Handy–Bessis bounds for the well x⁸ + x⁵

A particle on the whole line has H = ½p² + V, with V = x⁸ + x⁵ and ħ = m = 1. Bound the lowest level, E₀.

Bounds, including derived ones, are rounded outwards (lower ones down, upper ones up). Widths come from the printed numbers.

The lowest state has no node, so μₜ = ∫xᵗψ dx are the moments of a positive measure. For a test function h, (H − E)h = R with
  R = −0.5h″ + (x⁸ + x⁵ − E)h.
At E = E₀, ∫Rψ dx = 0. Taking h = xᵗ gives
  μₜ₊₈ + μₜ₊₅ − Eμₜ − 0.5t(t − 1)μₜ₋₂ = 0
With μ₀ = 1, in terms of E, μ₁, μ₂, μ₃, μ₅, μ₆ and μ₇,
  μ₈ = E − μ₅
  μ₉ = Eμ₁ − μ₆
  μ₁₀ = 1 + Eμ₂ − μ₇
  μ₁₁ = −E + 3μ₁ + Eμ₃ + μ₅

Their Hankel matrix must be positive. For instance,
  μ₆μ₈ − μ₇² = Eμ₆ − μ₅μ₆ − μ₇² ≥ 0
  μ₈μ₁₀ − μ₉² = E + E²μ₂ − μ₅ − Eμ₇ − E²μ₁² + 2Eμ₁μ₆ − Eμ₂μ₅ + μ₅μ₇ − μ₆² ≥ 0
Where that fails, some h has R > 0, which the integral above forbids at E₀. At E = 0.2,
  h = x⁴ + x³ − 7x² − 3x + 15
  h″ = 12x² + 6x − 14
  R = x¹² + x¹¹ − 7x¹⁰ − 2x⁹ + 16x⁸ − 7x⁷ − 3x⁶ + 15x⁵ − 0.2x⁴ − 0.2x³ − 4.6x² − 2.4x + 4
R is positive, with minimum 0.52 at x ≈ −0.887. As h > 0 too, the local energy E + R/h exceeds E, and E₀ > 0.2 (Barta).
At E = 1,
  h = x⁶ − 10x⁴ + 35x² + 2x − 36
  h″ = 30x⁴ − 120x² + 70
  R = x¹⁴ − 10x¹² + x¹¹ + 35x¹⁰ − 8x⁹ − 36x⁸ + 35x⁷ + x⁶ − 36x⁵ − 5x⁴ + 25x² − 2x + 1
R is positive, with minimum 0.96 at x ≈ 0.0400. Here h changes sign at x ≈ −1.46 and 1.23. Kept only where h < 0, so that hR < 0, the test function is a trial state of energy below E, so E₀ < 1.
The table has the best bounds found as more moments are used, each with an exactly checked h. Diagonalization guides the search for E. The interval's width is relative to the first excitation energy, E₁ − E₀ ≈ 1.97.

moments up to | matrix size | E₀ | width | seconds
x⁸ | 5 | ≥ −0.18 | — | 0.02
x¹⁰ | 6 | ≥ −0.18 | — | 0.03
x¹² | 7 | ≥ 0.34 | — | 0.03
x¹⁴ | 8 | [0.56, 0.87] | 0.16 | 0.04
x¹⁶ | 9 | [0.59, 0.73] | 0.071 | 0.05
x²⁰ | 11 | [0.645, 0.686] | 0.021 | 0.07
x²⁴ | 13 | [0.656, 0.6646] | 0.0044 | 0.1
x²⁸ | 15 | [0.66201, 0.6634] | 7.1×10⁻⁴ | 0.2
x³² | 17 | [0.66224, 0.66248] | 1.2×10⁻⁴ | 0.2
x⁴⁰ | 21 | [0.6624016, 0.6624074] | 2.9×10⁻⁶ | 0.4

Any positive factor may multiply both the measure and the test function, which changes the recursion. With moments up to x¹⁶, and factors scaled to the diagonalized state's size:

factor | E₀ | width
exp(−0.4x²) | [0.60, 0.77] | 0.086
exp(−x²) | [0.59, 0.77] | 0.091
exp(−2x²) | [0.54, 0.72] | 0.091
exp(−0.3x⁴) | [0.649, 0.742] | 0.047
exp(−0.7x⁴) | [0.641, 0.74] | 0.050
exp(−2x⁴) | ≤ 1.08 | —

With the factor exp(−0.3x⁴),
  R = −0.5h″ + 1.2x³h′ + (x⁸ − 0.72x⁶ + x⁵ + 1.8x² − E)h
  μₜ₊₈ − 0.72μₜ₊₆ + μₜ₊₅ + 0.6(2t + 3)μₜ₊₂ − Eμₜ − 0.5t(t − 1)μₜ₋₂ = 0
At E = 0.644,
  h = x⁸ + 0.4x⁷ − 5x⁶ − 0.4x⁵ + 10.3x⁴ + 0.5x³ − 18.5x² − 4.8x + 28.3
  h′ = 8x⁷ + 2.8x⁶ − 30x⁵ − 2x⁴ + 41.2x³ + 1.5x² − 37x − 4.8
  h″ = 56x⁶ + 16.8x⁵ − 150x⁴ − 8x³ + 123.6x² + 3x − 37
  R = x¹⁶ + 0.4x¹⁵ − 5.72x¹⁴ + 0.312x¹³ + 14.3x¹² − 4.212x¹¹ − 14.916x¹⁰ + 9.22x⁹ − 3.524x⁸ − 18.4216x⁷ + 18.024x⁶ + 22.8576x⁵ − 9.3332x⁴ − 10.722x³ + 1.054x² + 1.5912x + 0.2748
R is positive, with minimum 0.057 at x ≈ −0.243. Also h > 0, so E₀ > 0.644.
At E = 1.2,
  h = x⁴ − 20x³ + 300x² + 200x − 600
  h′ = 4x³ − 60x² + 600x + 200
  h″ = 12x² − 120x + 600
  R = x¹² − 20x¹¹ + 299.28x¹⁰ + 215.4x⁹ − 836x⁸ + 156x⁷ + 638.6x⁶ − 708x⁵ + 1258.8x⁴ + 624x³ − 1446x² − 180x + 420
R is positive, with minimum 39 at x ≈ 0.693. Here h changes sign at x ≈ −1.67 and 1.15, so E₀ < 1.2.

moments up to | E₀ with this factor | width | seconds
x⁸ | ≥ −0.01 | — | 0.02
x¹⁰ | [−0.01, 1.19] | 0.61 | 0.03
x¹² | [0.47, 1.07] | 0.30 | 0.04
x¹⁴ | [0.47, 0.742] | 0.14 | 0.05
x¹⁶ | [0.649, 0.742] | 0.047 | 0.06
x²⁰ | [0.6611, 0.6643] | 0.0016 | 0.07
x²⁴ | [0.66201, 0.66279] | 4.0×10⁻⁴ | 0.09
x²⁸ | [0.662376, 0.662422] | 2.3×10⁻⁵ | 0.1
x³² | [0.6624007, 0.6624081] | 3.8×10⁻⁶ | 0.2
x⁴⁰ | [0.66240550, 0.66240558] | 4.1×10⁻⁸ | 0.4

E₀ is concave in the coefficient of x⁸ in V, with slope ⟨x⁸⟩. The same method gives E₀ ≥ 0.6502387 at 0.94 and E₀ ≥ 0.6736914 at 1.06. The chords to E₀ ≤ 0.66240558 at 1 put ⟨x⁸⟩ in [0.188, 0.203], and diagonalization gives 0.195.

Let E* be the lowest level for V = x⁸ + 0.5x⁵. With test functions exp(−0.3x⁴) h,
  R = −0.5h″ + 1.2x³h′ + (x⁸ − 0.72x⁶ + 0.5x⁵ + 1.8x² − E)h
  μₜ₊₈ − 0.72μₜ₊₆ + 0.5μₜ₊₅ + 0.6(2t + 3)μₜ₊₂ − Eμₜ − 0.5t(t − 1)μₜ₋₂ = 0
  μ₈ = E − 1.8μ₂ − 0.5μ₅ + 0.72μ₆
  μ₉ = Eμ₁ − 3μ₃ − 0.5μ₆ + 0.72μ₇
  μ₁₀ = (1250 + 900E − 1620μ₂ + 1250Eμ₂ − 5250μ₄ − 450μ₅ + 648μ₆ − 625μ₇)/1250
At E = 0.45,
  h = x⁴ − 5x² − x + 10
  h′ = 4x³ − 10x − 1
  h″ = 12x² − 10
  R = x¹² − 5.72x¹⁰ − 0.5x⁹ + 13.6x⁸ − 1.78x⁷ − 1.1x⁶ + 5x⁵ − 21.45x⁴ − 3x³ + 14.25x² + 0.45x + 0.5
R is positive, with minimum 0.50 at x ≈ −0.0157. Also h > 0, so E* > 0.45.
At E = 0.8,
  h = x⁶ − 4x⁴ − 0.2x³ + 11x² + 1.3x − 15.7
  h′ = 6x⁵ − 16x³ − 0.6x² + 22x + 1.3
  h″ = 30x⁴ − 48x² − 1.2x + 22
  R = x¹⁴ − 4.72x¹² + 0.3x¹¹ + 13.88x¹⁰ − 0.556x⁹ − 14.72x⁸ + 4.564x⁷ − 15.246x⁶ − 8.93x⁵ + 34.4x⁴ + 4.06x³ − 13.06x² − 0.44x + 1.56
R is positive, with minimum 0.12 at x ≈ −0.493. Here h changes sign at x ≈ −1.54 and 1.44, so E* < 0.8.
Moments up to x⁴⁰ put E* in [0.69417835, 0.69417840], and E* − E₀ in [0.03177277, 0.03177290].